Weighted clusters for the spin-1/2 ring-exchange model on the pyrochlore lattice, K = 0.1

Spins 1/2 sit on the infinite pyrochlore lattice (corner-sharing tetrahedra). Its 3D cell has four sites (A1 to A4), and A2(0,0,−1) is A2 shifted by (0,0,−1) cells. Each cell's twelve bonds are equivalent, with J = 1: A1–A2, A1–A2(0,0,−1), A1–A3, A1–A3(1,0,0), A1–A4, A1–A4(0,1,0), A2–A3, A2–A3(1,0,1), A2–A4, A2–A4(0,1,1), A3–A4, A3–A4(−1,1,0).
H = Σ J Sᵢ·Sⱼ + K Σ R counts each bond once, with K = 0.1 and ħ = 1. Each cell has a term R on the rings A1–A2(0,0,−1)–A3(1,0,0)–A4(0,1,0), A1–A2(0,0,−1)–A4(0,1,0)–A3(1,0,0), A1–A2–A3–A4, A1–A2–A4–A3, A1–A3–A2–A4 and A1–A3(1,0,0)–A2(0,0,−1)–A4(0,1,0). It is the cyclic permutation of the four spins plus its inverse. Bound the ground-state energy per site, e.

Bounds are rounded outwards (lower ones down, upper ones up), and a tiny safety margin can shift even round values. Unless stated otherwise, gaps and percentages come from the printed numbers.

Let c be the mean of ⟨S·S⟩ over the bonds and r that of ⟨R⟩ over the rings. Then e = 3c + 0.15 r. One bond has S·S = −3/4, 1/4 at total spin 0, 1, with levels −0.75, 0.25. R lies between −2 and 2. Term by term, e ≥ −3 × 0.75 − (3/2) × 0.2 = −2.5500.

Any state bounds e from above. These repeat a unit along the given cell vectors, perhaps with commuting or disjoint gates on top, so that interval arithmetic can evaluate them on the infinite lattice.
optimized unit | repeated by | e ≤
four unentangled spins | (1,0,0) (0,1,0) (0,0,1) | −0.2833
one 16-site cluster | (1,0,2) (1,0,0) (1,−2,0) | −0.4340
one 16-site cluster joined by three 4-site gates | (1,1,1) (1,−1,1) (1,−1,−1) | −0.5019

For Anderson's cluster bound, spread one cell's total couplings, 12 for c and 0.6 for r, over the matching terms in a cluster, to make an operator W. Averaged over its symmetry copies, ⟨W⟩ = 4e in the ground state, so e ≥ λ/4 for its lowest eigenvalue λ. The weights can be tuned, and other terms added with weights that cancel over equivalent places, since neither changes that average. These are six of 40 clusters tried with tuned weights, each the best trade-off of bound and simplicity in its size range, except III, picked as a weaker contrast:
I, A1 with five of its six neighbours: A1, A2(0,0,−1), A3(1,0,0), A4(0,1,0), A3, A4
II, A1 with its six neighbours: A1, A2, A3, A4, A2(0,0,−1), A3(1,0,0), A4(0,1,0)
III, a bond with four of its eight neighbours and two further sites: A1, A2, A3, A4, A1(0,0,1), A2(0,0,−1), A3(1,−1,0), A4(−1,1,0)
IV, a tetrahedron with six of its twelve neighbours: A1, A2, A3, A4, A1(0,0,1), A3(1,0,1), A4(0,1,1), A2(0,0,−1), A2(−1,0,−1), A2(0,−1,−1)
V, A1 with its six neighbours and six further sites: A1, A2(0,0,−1), A3(1,0,0), A4(0,1,0), A2, A3, A4, A1(0,0,−1), A3(0,0,−1), A4(0,0,−1), A1(0,0,1), A3(1,0,1), A4(0,1,1)
VI, a bond with its eight neighbours and six further sites: A1, A2, A3, A4, A1(0,0,1), A2(0,0,−1), A1(0,0,−1), A2(0,0,1), A3(1,0,0), A4(0,1,0), A3(1,0,1), A4(0,1,1), A3(0,0,1), A3(0,0,−1), A4(0,0,1), A4(0,0,−1)

The table has certified lower bounds on e, with the number of free weights in brackets. The gap is from a row's best bound to the best trial state's energy, relative to 0.5394, that state's depth below the infinite-temperature energy 0.0375.
cluster | sites | bonds | equal weights | tuned weights | added pair terms | added four-site terms | gap | seconds
I | 6 | 9 | −0.7501 | −0.6570 (5) | −0.6570 (6) | −0.6267 (17) | 23% | 0.1
II | 7 | 12 | −0.6501 | −0.5969 (1) | none free | none free | 18% | <0.1
III | 8 | 10 | −1.0716 | −0.7146 (2) | none free | −0.7146 (3) | 39% | 0.3
IV | 10 | 15 | −0.8602 | −0.5969 (5) | −0.5969 (7) | −0.5969 (25) | 18% | 0.7
V | 13 | 24 | −0.6428 | −0.5895 (8) | −0.5886 (16) | not run | 16% | 3
VI | 16 | 30 | −0.6495 | −0.5887 (12) | −0.5873 (26) | not run | 16% | 32
On VI, tuned weights close 41% of the gap from −0.6495 and added pair terms 0.95%. The 7 sites of II beat the 8 of III by 0.1177.

Number the sites of V from 1 to 13. Each row's terms share its weight evenly.
for | terms | equal weight | mean in a ground state of that W | tuned weight
c | 1–2, 1–5 | 1 | −0.384 | 1.959
c | 1–3, 1–4, 1–6, 1–7 | 2 | 0.000 | 2.355
c | 2–3, 2–4, 5–6, 5–7 | 2 | 0.000 | 2.72
c | 2–8, 5–11 | 1 | −0.313 | 1.045
c | 2–9, 2–10, 5–12, 5–13 | 2 | −0.134 | 2.09
c | 3–4, 6–7 | 1 | −0.750 | 0.703
c | 8–9, 8–10, 11–12, 11–13 | 2 | −0.173 | 0.751
c | 9–10, 12–13 | 1 | −0.405 | 0.377
r | 1–2–3–4, 1–2–4–3, 1–3–2–4, 1–5–6–7, 1–5–7–6, 1–6–5–7 | 0.3 | −0.244 | 0.435
r | 8–2–9–10, 8–2–10–9, 8–9–2–10, 11–5–12–13, 11–5–13–12, 11–12–5–13 | 0.3 | −0.113 | 0.165
Equal weights let c be −0.750 on 3–4 but 0.000 on the equivalent 2–3. Tuning gives these two terms the weights 0.35 and 0.68, and both means become −0.185 in a mixture of the tuned W's lowest states. For total Sᶻ = 1/2, 3/2, 5/2, 7/2, 9/2, W's lowest levels are −2.3587, −2.3580, −2.3580, −2.3571, −1.8689, and no other sector goes below the least of them. With these rounded weights, interval Cholesky factorization proves W ≥ −2.3588, so e ≥ −0.5897. The table's −0.5895 comes from a separate certificate, with the weights tuned to seven decimals.

That optimum still tells apart operators that the lattice makes equivalent. Added terms equalize the sets (a) and (b) in turn, each the best of up to four tried, using seven of the eight further free weights.
set | added terms | mean just before its turn | weight
(a) | S·S on 1–9, 1–10, 1–12, 1–13 | 0.030 | 0.044
(a) | S·S on 2–6, 2–7, 3–5, 4–5 | 0.057 | −0.181
(a) | S·S on 3–7, 4–6 | 0.023 | −0.167
(a) | S·S on 3–8, 4–8, 6–11, 7–11 | 0.047 | 0.2
(a) | S·S on 3–10, 4–9, 6–13, 7–12 | 0.047 | 0.104
(b) | S·S on 1–8, 1–11 | 0.007 | 0.088
(b) | S·S on 2–5 | 0.013 | −0.05
(b) | S·S on 3–6, 4–7 | −0.002 | −0.167
(b) | S·S on 3–9, 4–10, 6–12, 7–13 | 0.012 | 0.129
The ten earlier weights are now 1.94, 2.236, 2.818, 1.091, 2.098, 0.746, 0.718, 0.353, 0.439, 0.161. With this rounding, W ≥ −2.3551, so e ≥ −0.5888, a gain of 0.0009. With unrounded weights, the two steps bring 62% and 38% of the gain. The table's −0.5886 comes from a separate certificate, with all 16 free weights tuned to seven decimals.

The best lower bound is the table's entry for VI with added pair terms, whose certificate isn't printed. So −0.5873 ≤ e ≤ −0.5019, which is 0.2186 to 0.3040 below the unentangled state's −0.2833. Diagonalizing 20 sites with periods (1,0,2) (1,−1,−1) (0,2,1) gives an uncertified −0.5603.
uncertified mean | optimum of cluster VI | best trial state | difference × coefficient in e
c | −0.1839 | −0.1541 | 0.0894
r | −0.2372 | −0.2643 | −0.0041
The last column adds up to 0.0853, which differs from cluster VI's gap of 0.0854 owing to rounding.

Retuning cluster V, without added terms, at other values of K gives these bounds, beside its uncertified means:
K | e ≥ | c | r
−0.5 | −0.7501 | 0.25 | 2.00
−0.3 | −0.4874 | −0.17 | −0.03
−0.1 | −0.5261 | −0.18 | −0.19
0.3 | −0.6659 | −0.18 | −0.27
0.5 | −0.7501 | −0.13 | −0.46
0.9 | −1.1381 | −0.09 | −0.65
Used as a trial state at another K, the original ground state has energy e + (1.5 r)(K − 0.1), which can't be below that row's bound. Since e ≤ −0.5019, K = 0.5 gives r ≥ (−0.7501 + 0.5019)/0.6 ≥ −0.414 and K = −0.3 gives r ≤ (−0.4874 + 0.5019)/(−0.6) ≤ −0.024.